Casimir bounds for Mn₁₄ as a 14-site fragment of the square lattice

Sites 1, 2, 3, 4, 7, 8, 11, 12, 13, 14 are Mn²⁺ (s = 5/2); sites 5, 6, 9, 10 are Mn³⁺ (s = 2). H = Σ J Sᵢ·Sⱼ over 19 bonds (model values, cm⁻¹):
J = 6 on 5–6, 7–8, 9–10
J = −4 on 3–5, 4–6, 5–7, 6–8, 7–9, 8–10, 9–11, 10–12
J = 1 on 1–2, 1–3, 2–4, 3–4, 11–12, 11–13, 12–14, 13–14
Bound E₀, the lowest of its 3.8×10¹⁰ energies, by splitting H into solvable pieces.

Bounds are rounded outwards (lower ones down, upper ones up). Gaps, the slack and its shares come from the printed numbers.

If H is a sum of pieces, E₀ is at least the sum of their lowest eigenvalues. S(A) sums the spins on the sites A, so S(A)² = Σ s(s+1) + 2Σ Sᵢ·Sⱼ. Two such spins of sizes a and b, coupled to c (written a ⊗ b → c), have S(A)·S(B) = [c(c+1) − a(a+1) − b(b+1)]/2. Images are under the 4 symmetries generated by (1 2)(3 4)(5 6)(7 8)(9 10)(11 12)(13 14) and (1 13)(2 14)(3 11)(4 12)(5 9)(6 10).

Minimizing each bond, E₀ ≥ −8×(5/2)×(5/2 + 1) − 8×4×2×(5/2) − 2×6×2×(2 + 1) − 6×(5/2)×(5/2 + 1) = −354.5. That would need S₁·S(2,3) = −2×8.75 = −17.5, below its minimum −15.

A star is a site with some of its neighbours. A linear program shares the couplings among stars:
  0.5 S₁·S(2,3) ≥ −0.5×(5/2)×(5 + 1) = −7.5; likewise S₂·S(1,4), S₁₃·S(11,14) and S₁₄·S(12,13)
  0.5 S₃·S(1,4) ≥ −0.5×(5/2)×(5 + 1) = −7.5; likewise S₄·S(2,3), S₁₁·S(12,13) and S₁₂·S(11,14)
  −4 S₃·S₅ ≥ −4×(5/2)×2 = −20; likewise S₄·S₆, S₉·S₁₁ and S₁₀·S₁₂
  6 S₅·S₆ ≥ −6×2×(2 + 1) = −36; likewise S₉·S₁₀
  −4 S₅·S₇ ≥ −4×2×(5/2) = −20; likewise S₆·S₈, S₇·S₉ and S₈·S₁₀
  6 S₇·S₈ ≥ −6×(5/2)×(5/2 + 1) = −52.5
Pairs in several pieces get their full J: 2×0.5 = 1 on 1–2, 1–3, 3–4 (and pairs equivalent by symmetry). So E₀ ≥ −4×7.5 − 4×7.5 − 4×20 − 2×36 − 4×20 − 52.5 = −344.5. Bicliques such as S(1,4)·S(2,3) gain nothing.

Any state's mean energy bounds E₀ from above. A collinear state with 2, 3, 5, 7, 9, 11, 14 down satisfies every bond and gives −37.5 − 2×24 − 8×20 − 8×6.25 = −295.5. In a coupled state Sᵢ acts as gᵢS(A) (projection theorem), with g = 1 at first. Joining A to B adds the energy K times the product S(A)·S(B), where K = Σ J gᵢgⱼ over the bonds between them:
  Align S(1,4,6,8,10,12,13) to 33/2: g = 4/33 for s = 2 and 5/33 for s = 5/2, inner bonds −4×4×5 = −80.
  Align S(2,3,5,7,9,11,14) to 33/2: g = 4/33 for s = 2 and 5/33 for s = 5/2, inner bonds −4×4×5 = −80.
  S(1,4,6,8,10,12,13) with S(2,3,5,7,9,11,14), 33/2 ⊗ 33/2 → 0: product (0 − 288.75 − 288.75)/2 = −288.75, K = 8×1×(5/33)×(5/33) + 2×6×(4/33)×(4/33) + 6×(5/33)×(5/33) = 542/1089, energy −9485/66.
So E₀ ≤ −2×80 − 9485/66 = −20045/66, with S = 0.

method | certified E₀ | relative gap to −315.36
19 bonds | ≥ −354.50 | 12%
+ 44 stars | ≥ −344.50 | 9.2%
+ 6 bicliques | ≥ −344.50 | 9.2%
+ mixtures of S(A)², S(B)², S(A)·S(B) on pairs, ≤ 6 connected sites, stars or bicliques (0.2 s) | ≥ −344.50 | 9.2%
SDP, ⟨O†O⟩ ≥ 0 for O linear in the spins (28 moments, <0.1 s) | ≥ −426.37 | 35%
SDP, O quadratic (1127 moments, 2 s) | ≥ −315.89 | 0.17%
collinear | ≤ −295.50 | 6.3%
coupled | ≤ −303.71 | 3.7%
matrix-product state (80 multiplets kept, S = 0, 2 s) | ≤ −315.36 | 0

Uncertified ⟨Sᵢ·Sⱼ⟩, averaged over images, in the matrix-product state (coupled state in brackets): −7.53 (−6.63) on 1–2, −6.96 (−6.63) on 1–3, −7.07 (−6.63) on 3–4, 4.85 (5.00) on 3–5, −4.91 (−4.24) on 5–6, 4.77 (5.00) on 5–7, −7.60 (−6.63) on 7–8. The last split's slack, −315.36 + 344.5 = 29.14, divides among its pieces by how far their means in that state (from unrounded correlations) exceed their minima:
piece | mean | minimum | share with images
6 S₅·S₆ | −29.44 | −36 | 45%
6 S₇·S₈ | −45.6 | −52.5 | 24%
−4 S₅·S₇ | −19.08 | −20 | 13%
−4 S₃·S₅ | −19.39 | −20 | 8%
0.5 S₃·S(1,4) | −7.02 | −7.5 | 7%
0.5 S₁·S(2,3) | −7.25 | −7.5 | 3%